The mixture A₅B₅C in a one-dimensional trap, with contact forces

Five bosons A of mass 1, five bosons B of mass 4 and one particle C of mass 6 move in ℝ, each with p²/2m + ½mx² (ħ = ω = 1). A pair at distance r has V = 0.25δ(r) for AA, V = 0.5δ(r) for AB, V = −0.5δ(r) for AC, V = 0 for BB and V = δ(r) for BC. E is the ground-state energy.

Bounds, including those on the pairs' levels, are rounded outwards (lower ones down, upper ones up). The gap and percentages come from the printed numbers.

The total mass is 5 + 20 + 6 = 31. Post's identity makes H − 1/2 a sum of pair terms ½wp² + ½kr² + V, with k = mm′/31 and w = (m + m′)²/(31mm′). For gδ(r) the lowest level is η√(wk), where 2Γ(¾ − η/2)/Γ(¼ − η/2) = −γ and γ = g/(w³k)^¼.
pair | number | k | w | √(wk) | γ | η | level ≥
AA | 10 | 1/31 | 4/31 | 0.06452 | 2.740 | 1.1666 | 0.0752
AB | 25 | 4/31 | 25/124 | 0.1613 | 2.773 | 1.1696 | 0.1886
AC | 5 | 6/31 | 49/186 | 0.2258 | −2.050 | −2.0461 | −0.4621
BB | 10 | 16/31 | 4/31 | 0.2581 | 0 | 0.5000 | 0.1290
BC | 5 | 24/31 | 25/186 | 0.3226 | 4.802 | 1.2888 | 0.4157
So E ≥ 0.5 + 10 × 0.0752 + 25 × 0.1886 − 5 × 0.4621 + 10 × 0.1290 + 5 × 0.4157 = 7.0250.

The internal kinetic energy of A₅ and B₅ can be reshared, since any normalized mix of pᵢ − P/N, pⱼ − P′/N′ and two species' relative momentum is conjugate to r, with P and P′ their total momenta. A share s from N bosons of total mass M gives like pairs w = 4s/M, and n unlike pairs √w = Σ√(s(N − 1)²/Mn) + √((M + M′)²/31MM′n). A gives 0.11 (was 5/31) to AA, 0.38 (was 20/31) to AB and 0.51 (was 6/31) to AC; B gives 0.27 (was 5/31) to AB, 0.36 (was 20/31) to BB and 0.37 (was 6/31) to BC (40 ms to optimize).
pair | w, rounded down | √(wk) | γ | η | level ≥
AA | 0.11 × 4/5 ≥ 0.088000 | 0.05328 | 3.651 | 1.2338 | 0.0657
AB | [√(0.38 × 16/125) + √(0.27 × 4/125) + √(1/124)]² ≥ 0.16265 | 0.1449 | 3.257 | 1.2082 | 0.1750
AC | [√(0.51 × 16/25) + √(121/4650)]² ≥ 0.53674 | 0.3223 | −1.2021 | −0.5965 | −0.1923
BB | 0.36 × 1/5 ≥ 0.072000 | 0.19277 | 0 | 0.50000 | 0.0963
BC | [√(0.37 × 4/25) + √(169/4650)]² ≥ 0.18831 | 0.3818 | 3.729 | 1.2384 | 0.4728
Now E ≥ 0.5 + 10 × 0.0657 + 25 × 0.1750 − 5 × 0.1923 + 10 × 0.0963 + 5 × 0.4728 = 7.8975.

From above take exp(−½Σar²), with a = 0.016 for AA, 0.017 for AB, 0.45 for AC, 0.61 for BB and 0.12 for BC. A pair has ⟨r²⟩ = (1/2)R and ⟨δ⟩ = 1/√(πR), where R is its resistance in a network of conductances a. Modes within A have stiffness 5 × 0.016 + 5 × 0.017 + 1 × 0.45 = 0.615 and within B have stiffness 5 × 0.017 + 5 × 0.61 + 1 × 0.12 = 3.255. Energies are rounded up.
pair | R | (1/4)a(1/m + 1/m′) | (1/4)kR | ⟨V⟩ | all such pairs
AA | 2/0.615 ≈ 3.252 | 0.0080 | 0.0263 | 0.0783 | 1.1260
AB | (4/5)/0.615 + (4/5)/3.255 + 1/0.8987 ≈ 2.659 | 0.0054 | 0.0858 | 0.1730 | 6.6050
AC | (4/5)/0.615 + 1/2.499 ≈ 1.701 | 0.1313 | 0.0824 | −0.2162 | −0.0125
BB | 2/3.255 ≈ 0.6144 | 0.0763 | 0.0793 | 0 | 1.5560
BC | (4/5)/3.255 + 1/0.9575 ≈ 1.2902 | 0.0125 | 0.2498 | 0.4968 | 3.7955
With the centre of mass, E ≤ 13.5700.

So 7.8975 ≤ E ≤ 13.5700. The gap 5.6725 is 65% of the trial state's Σ|⟨V⟩| = 8.67, and resharing closed 13% of Post's. Gaussians of the unrounded widths overshoot the reshared levels by totals of 0.4566 for AA, 2.4773 for AB, 0.6869 for AC, 0.1230 for BB and 1.5514 for BC, leaving 0.3773 for the trial state's extra kinetic energy and rounding. Repulsion wins, as E is above the free 5.5.

Changing only AB gives:
V for AB | A's share to AB | Post | reshared | upper
−0.5δ(r) | 0.761 | −13.063 | −8.494 | 0.923
0.25δ(r) | 0.3 | 6.267 | 7.287 | 11.268
δ(r) | 0.45 | 7.607 | 8.413 | 17.465